The saturation field of the spin-2 Heisenberg chain

Each site n ∈ ℤ has a spin Sₙ of length 2 (ħ = 1), and

H = H₀ − h Sᶻ_total, with H₀ = Σₙ Sₙ·Sₙ₊₁.

Bracket h_sat, the least h at which the polarized state is a ground state.

Upper bounds are rounded up, after adding a tiny safety margin.

The polarized state has ⟨H₀⟩ = 4 per site. A magnon (one spin lowered by a step) of momentum k costs h + T(k), with T(k) = −4 + 4 cos k.

With u = cos k, h + T = h + 4u − 4. This is h at k = 0 and h − 8 at k = π. Over all k, the largest root in h occurs at k = π. Below it a magnon lowers the energy, so h_sat ≥ h₁ = 8, where h + T = 4(u + 1).

For each spin let ν = s − Sᶻ and β = S⁺/√(2s). Then, summing the quadratic form over sites, H = const + β†(h + T)β + V, with

V = Σₙ [νₙνₙ₊₁ + (h − 4) νₙ(νₙ − 1)/4].

At h = 8, with |A|² = A†A, β†(h + T)β = Σₙ [(1/2) |S⁺ₙ + S⁺ₙ₊₁|²]. Every part is nonnegative at h₁, so h_sat = h₁ exactly.

For comparison, H is the sum of the translates of

K = S₁·S₂ − h[(1/2) (Sᶻ₁ + Sᶻ₂)],

whose polarized state lies below all its states with 1, 2, 3 and 4 magnons beyond h ≈ 8.00000, 7.000, 6.000 and 5.000 respectively (no larger number needs more than the highest of these), so h_sat ≤ 8.00001.